Free energy of the Ising antiferromagnet in a field on the dice lattice

The infinite dice lattice has sites A, B and C in each cell (x,y). The bonds are A–B, A–B(−1,0), A–B(0,−1), B–C, B–C(−1,0), B–C(0,−1) and their translates, where a bare letter means cell 0. Each site has a spin + or −, and δᵢⱼ is 1 for equal spins and 0 otherwise, while uᵢ is 1 for + and 0 for −. The Boltzmann weight has a factor (1/2)^δᵢⱼ for each bond and (5/3)^uᵢ for each site. Up to a shift of the energy's zero, that is H = −ΣJσᵢσⱼ − hΣσᵢ with βJ = −0.347 and βh = 0.255. Z sums these weights on a box of N sites with free boundaries. Bound p = lim (ln Z)/N, which is −βf per site.

Bounds are rounded outwards (lower ones down, upper ones up). Gaps and percentages come from the printed numbers.

Give the states +, − independent probabilities (10/11, 1/11) on A and C; (1/18, 17/18) on B. By Gibbs–Bogoliubov, p is at least any state's entropy plus its mean log weight, here 0.2746 + (3/11) ln(1/2) + 0.6246 ln(5/3), so p ≥ 0.4046.

Order the sites by y, then x, then letter, and write the weight as a product of one factor W per site, which depends on that site and on a few earlier ones, its shield. Summing over the last site turns its W into a number R(shield), and so on backwards, so each site multiplies Z by between min R and max R. Moving a positive factor from some sites in one W to their translates in another leaves p unchanged, and can make R more even. Each site is numbered 0, and its shield 1, 2, … is the first k of its list, but always includes those before the semicolon, with which it interacts.
A: B(−1,0), B(0,−1); C(−1,0), C(0,−1), B(1,−1), C(1,−1), B(2,−1), C(2,−1), C(−2,0), B(3,−1)
B: A, C(−1,0), C(0,−1); B(1,−1), C(1,−1), B(2,−1), B(−1,0), C(2,−1), C(−2,0), B(3,−1)
C: B; C(1,−1), B(2,−1), B(1,−1), C(2,−1), C(−1,0), B(3,−1), B(−1,0), C(3,−1), C(−2,0)

With nothing moved, only the sites that interact with site 0 matter.
A: W = (1/2)^(δ₀₁ + δ₀₂) · (5/3)^u₀, so R(++) = 5/12 + 1 = 17/12, R(+−) = R(−+) = 5/6 + 1/2 = 4/3, R(−−) = 5/3 + 1/4 = 23/12.
B: W = (1/2)^(δ₀₁ + δ₀₂ + δ₀₃) · (5/3)^u₀, so R(+++) = 5/24 + 1 = 29/24, R(++−) = R(+−+) = R(−++) = 5/12 + 1/2 = 11/12, R(+−−) = R(−+−) = R(−−+) = 5/6 + 1/4 = 13/12, R(−−−) = 5/3 + 1/8 = 43/24.
C: W = (1/2)^δ₀₁ · (5/3)^u₀, so R(+) = 5/6 + 1 = 11/6, R(−) = 5/3 + 1/2 = 13/6.
Hence 4/3 × 11/12 × 11/6 ≤ e^(3p) ≤ 23/12 × 43/24 × 13/6, and 0.268 ≤ p ≤ 0.669.

At k = 1, move factors from 1 of A to 0 of B; 2 of A to 0 of B and 1 of C to 0 of B.
A: W = (1/2)^(δ₀₁ + δ₀₂) · (5/3)^u₀ · (6/5)^(u₁ + u₂), so R(++) = 3/5 + 36/25 = 51/25, R(+−) = R(−+) = 1 + 3/5 = 8/5, R(−−) = 5/3 + 1/4 = 23/12.
B: W = (1/2)^(δ₀₁ + δ₀₂ + δ₀₃) · (5/3)^u₀ · (5/6)^(3u₀), so R(+++) = 0.121 + 1 = 1.121, R(++−) = R(+−+) = R(−++) = 0.2411 + 0.5000 = 0.7411, R(+−−) = R(−+−) = R(−−+) = 0.4823 + 0.2500 = 0.7323, R(−−−) = 0.965 + 0.125 = 1.090.
C: W = (1/2)^δ₀₁ · (5/3)^u₀ · (6/5)^u₁, so R(+) = 1 + 6/5 = 11/5, R(−) = 5/3 + 1/2 = 13/6.
Hence, rounding outwards, 8/5 × 0.7322 × 13/6 ≤ e^(3p) ≤ 51/25 × 1.121 × 11/5, and 0.310 ≤ p ≤ 0.539.

At k = 4, move factors from 1,2 of B to 0,3 of A; 1,3 of B to 0,4 of A; 2,3 of B to 0,2 of C; 1 of A to 0 of B; 2 of A to 0 of B and 1 of C to 0 of B.
A: W = (1/2)^(δ₀₁ + δ₀₂) · (5/3)^u₀ · (11/9)^(δ₀₃ + δ₀₄) · (6/5)^(u₁ + u₂), so R(++++) = 1577/675, R(+++−) = R(++−+) = 187/75, R(++−−) = 3/5 + 484/225 = 619/225, R(+−++) = R(−+++) = 848/405, R(+−−−) = R(−+−−) = 1 + 121/135 = 256/135, R(−−++) = 2663/972, R(−−+−) = R(−−−+) = 253/108, R(−−−−) = 661/324, and otherwise R = 88/45.
B: W = (1/2)^(δ₀₁ + δ₀₂ + δ₀₃) · (5/3)^u₀ · (9/11)^(δ₁₂ + δ₁₃ + δ₂₃) · (5/6)^(2u₀) · (6/7)^u₀, so R(++++) = R(+++−) = 0.0679 + 0.5477 = 0.6156, R(+−−+) = R(+−−−) = R(−+−+) = R(−+−−) = R(−−++) = R(−−+−) = 0.40584 + 0.20455 ≈ 0.6104, R(−−−+) = R(−−−−) = 0.54336 + 0.06846 ≈ 0.6118, and otherwise R = 0.6120.
C: W = (1/2)^δ₀₁ · (5/3)^u₀ · (11/9)^δ₀₂ · (7/6)^u₁, so R(+−++) = R(+−+−) = R(+−−+) = R(+−−−) = 35/36 + 77/54 = 259/108, R(−+++) = R(−++−) = R(−+−+) = R(−+−−) = 55/27 + 1/2 = 137/54, R(−−++) = R(−−+−) = R(−−−+) = R(−−−−) = 5/3 + 11/18 = 41/18, and otherwise R = 763/324.
Hence, rounding outwards, 256/135 × 0.6103 × 41/18 ≤ e^(3p) ≤ 619/225 × 0.6157 × 137/54, and 0.323 ≤ p ≤ 0.487.

Next, arbitrary moved factors are optimized for each side separately, the lower one by a local search. The upper bound is then the Markov entropy decomposition, which replaces the entropy per site by that of a site given its shield. Gaps are relative to Δ = p − 0.2554, the gain over uniformly random states, which is 0.170 at the midpoint of the best bounds.
k | shield states | p ≥ | p ≤ | gap/Δ | time
1 | 14 | 0.415 | 0.520 | 62% | 0.2 s
2 | 16 | 0.416 | 0.482 | 39% | 0.1 s
3 | 24 | 0.418 | 0.476 | 34% | 0.2 s
4 | 48 | 0.422 | 0.445 | 14% | 0.2 s
6 | 192 | 0.4243 | 0.4299 | 3.3% | 0.2 s
8 | 768 | 0.4250 | 0.4274 | 1.4% | 0.9 s
10 | 3,072 | 0.42542 | 0.42635 | 0.55% | 27 s

Adding C(0,−1) for A, B(1,−1) for B and B(1,−1) for C at k = 4 divides the gap by 2.5, while adding C(−1,0) for A and B(2,−1) for C at k = 3 removes 12% of it. The Bethe approximation, 0.4222, lies 1.9% of Δ below the best lower bound. At k = 6, the upper bound is 0.669 with nothing moved, 0.5193 with one-site factors, 0.4324 with pairs, 0.4308 with triples and 0.4299 with four-site factors, as with all factors.

The local distribution that attains the k = 10 upper bound has, uncertified, ⟨δᵢⱼ⟩ = 0.199 and ⟨uᵢ⟩ = 0.606, against 0.136 and 0.625 in the product state. With the weight (5/3)^(uᵢ) changed to w^(uᵢ), the bounds on p are these.
w | product state ≥ | k = 6 ≥ | k = 6 ≤
6/5 | 0.201 | 0.228 | 0.242
4/3 | 0.266 | 0.2898 | 0.2996
3/2 | 0.338 | 0.3602 | 0.3675
5/3 | 0.404 | 0.4243 | 0.4299
2 | 0.519 | 0.5372 | 0.5410
5/2 | 0.662 | 0.6785 | 0.6809
4 | 0.971 | 0.9847 | 0.9860